Bounds on the spin states of two spin-1 ions joined by two ligands at 105°

The cluster has eight orbitals and 12 electrons, with model parameters in eV:
- ions A and B: orbitals d₁ and d₂ at ε = −11; U = 8, J = 1
- ligands L and M: orbitals x and y at ε = −6; U = 3, J = 0.6
Each atom has Σ εᵢnᵢ + U Σ nᵢ↑nᵢ↓, plus Kanamori's (U − 5J/2)nᵢnⱼ − 2J Sᵢ·Sⱼ + J(c†ᵢ↑c†ᵢ↓cⱼ↓cⱼ↑ + h.c.) for each pair of its orbitals. The hopping −t Σσ (c†ᵢσ cⱼσ + h.c.) has t = 0.95 for A(d₁)–L(x) and A(d₁)–M(x); t = −0.95 for B(d₁)–L(x) and B(d₁)–M(x); t = 0.73 for A(d₁)–L(y), B(d₁)–L(y), A(d₁)–M(y) and B(d₁)–M(y); t = −0.1 for A(d₁)–B(d₁).

E(S) is this finite model's lowest energy with total spin S, measured from −58 eV, the rounded minimum without hopping. Which spin is lowest, and how much of the Hilbert space does a proof need?

Bounds are rounded outwards (lower ones down, upper ones up, after a tiny safety margin that can shift even round values). Unless stated otherwise, differences and percentages come from the printed numbers.

Write n(s) for an atom with n electrons and spin s. The atomic multiplets used below are
- A and B: 1(1/2) at −11; 2(1) at −17; 2(0) at −15; 3(1/2) at −14
- L and M: 2(1) at −10.8; 2(0) at −9.6 and −8.4; 3(1/2) at −12; 4(0) at −12

Sort the states of spin S into classes by the multiplet on each atom, merging classes that differ by a symmetry of the bond pattern. If a state's parts have lengths xₖ, then ⟨H⟩ ≥ Σ fₖxₖ² − 2Σ τₖₗxₖxₗ, where fₖ is class k's atomic energy and τₖₗ, for l < k, is the norm of the hopping between two classes. So this comparison matrix's lowest eigenvalue bounds E(S) from below. H also conserves the parity of the electron count in each of {A(d₁), L(x), L(y), M(x), M(y), B(d₁)}, A(d₂) and B(d₂), so each parity sector can have its own matrix, and E(S) is at least the least of their bounds. Numerically a lowest state lies in (even, odd, odd) for S = 0, 1 and 2. There the matrix has nine classes for S = 0, nine classes for S = 1 and four classes for S = 2. Hopping within a class lowers f by the amount shown.

class | A L M B | f | τ to earlier rows, S = 0 | τ to earlier rows, S = 1 | τ to earlier rows, S = 2 | x² at the bound, S = 0 | true weight
1 | 2(1) 4(0) 4(0) 2(1) | 0 | – | – | – | 0.587 | 0.698
2 | 2(1) 4(0) 4(0) 2(0) | 2 | no such state | – | no such state | – | –
3 | 3(1/2) 4(0) 3(1/2) 2(1) | 3 | 2.40 to 1, 0.0500 within | 2.40 to 1, 1.69 to 2, 0.100 within | 2.40 to 1, 0.100 within | 0.328 | 0.278
4 | 2(0) 4(0) 4(0) 2(0) | 4 | – | no such state | no such state | 0.003 | <10⁻⁵
5 | 3(1/2) 4(0) 3(1/2) 2(0) | 5 | 0.0866 to 3, 2.40 to 4, 0.0500 within | 1.69 to 2, 0.0866 to 3, 0.0500 within | no such state | 0.017 | 0.00008
6 | 3(1/2) 3(1/2) 3(1/2) 3(1/2) | 6 | 1.76 to 3, 1.76 to 5 | 1.81 to 3, 1.50 to 5 | 1.90 to 3 | 0.025 | 0.015
7 | 3(1/2) 4(0) 2(1) 3(1/2) | 7.2 | 0.847 to 3, 1.47 to 5 | 1.47 to 3, 1.20 to 5 | 1.69 to 3 | 0.005 | 0.002
8 | 3(1/2) 4(0) 2(0) 3(1/2) | 8.4 | 1.47 to 3, 0.847 to 5 | 1.47 to 3, 0.847 to 5 | no such state | 0.009 | 0.006
9 | 3(1/2) 4(0) 4(0) 1(1/2) | 9 | 0.173 to 1, 2.08 to 3, 0.100 to 4, 1.20 to 5 | 0.141 to 1, 0.141 to 2, 2.08 to 3, 1.20 to 5 | no such state | 0.019 | 0.0003
10 | 3(1/2) 4(0) 2(0) 3(1/2) | 9.6 | 1.47 to 3, 0.847 to 5 | 1.47 to 3, 0.847 to 5 | no such state | 0.007 | 0.0004

With their entries unrounded, the matrices' lowest eigenvalues are at least −1.82144, −2.27845 and −1.56747. Next, keep all states below a cut in f. Alone they give an upper bound. Keeping their coupling to the rest, whose own block is replaced by floors from its comparison matrix, gives a lower bound. For S = 0 the cuts keep 1, 1, 53 and 146 of 336 states. The last row is a verified diagonalization, and the others took 1.2 s in all.

method | E(0) | E(1) | E(2)
classes by charge alone | ≥ −3.15449 | ≥ −2.63395 | ≥ −1.69709
classes by multiplet | ≥ −2.22005 | ≥ −2.94294 | ≥ −1.69709
classes by multiplet and parity | ≥ −1.82144 | ≥ −2.27845 | ≥ −1.56747
cut at 1 eV | [−1.822, 0.001] | [−2.279, 0.001] | [−1.568, 0.001]
cut at 3 eV | [−1.822, 0.001] | [−2.279, 0.001] | [−1.568, 0.001]
cut at 6 eV | [−1.508, −1.324] | [−1.507, −1.327] | [−1.506, −1.333]
cut at 10 eV | [−1.50756, −1.50755] | [−1.50692, −1.50691] | [−1.50564, −1.50563]
all states | [−1.507551, −1.507550] | [−1.506914, −1.506913] | [−1.505635, −1.505634]

For S = 0 the multiplet bound in the sector shown misses the last row's upper end by 0.31389 eV, or 21% of |E(0)|, which measures the gain from hopping. Making the true state's couplings between classes all negative accounts for 7% of the unrounded slack; that part is interference around loops of classes. Finer classes needn't help: for S = 1, splitting the charge classes by multiplet lowers the bound. The ground state is a singlet, and the triplet is 0.636 to 0.638 meV higher. Given its upper bound, the rows down to the cut at 6 eV already exclude the other spins shown. Comparing the bounds by multiplet and parity with each other would wrongly favour S = 1. Successive intervals from S = 0 are in the ratio 1 : 2.01, where a Heisenberg coupling gives 1 : 2 and pure double exchange gives equal ones.

With every hopping scaled, the bound by multiplet and parity and a numerical eigenvector give these brackets.

factor | E(0) | E(1) | E(2) | width/|E(0)|
0.25 | [−0.1205, −0.1170] | [−0.1249, −0.1170] | [−0.1184, −0.1172] | 3.0%
0.5 | [−0.478, −0.442] | [−0.540, −0.442] | [−0.4530, −0.4432] | 8.1%
1.5 | [−3.772, −2.873] | [−4.658, −2.866] | [−2.997, −2.853] | 31%
2 | [−6.601, −5.052] | [−7.946, −4.764] | [−4.569, −4.333] | 31%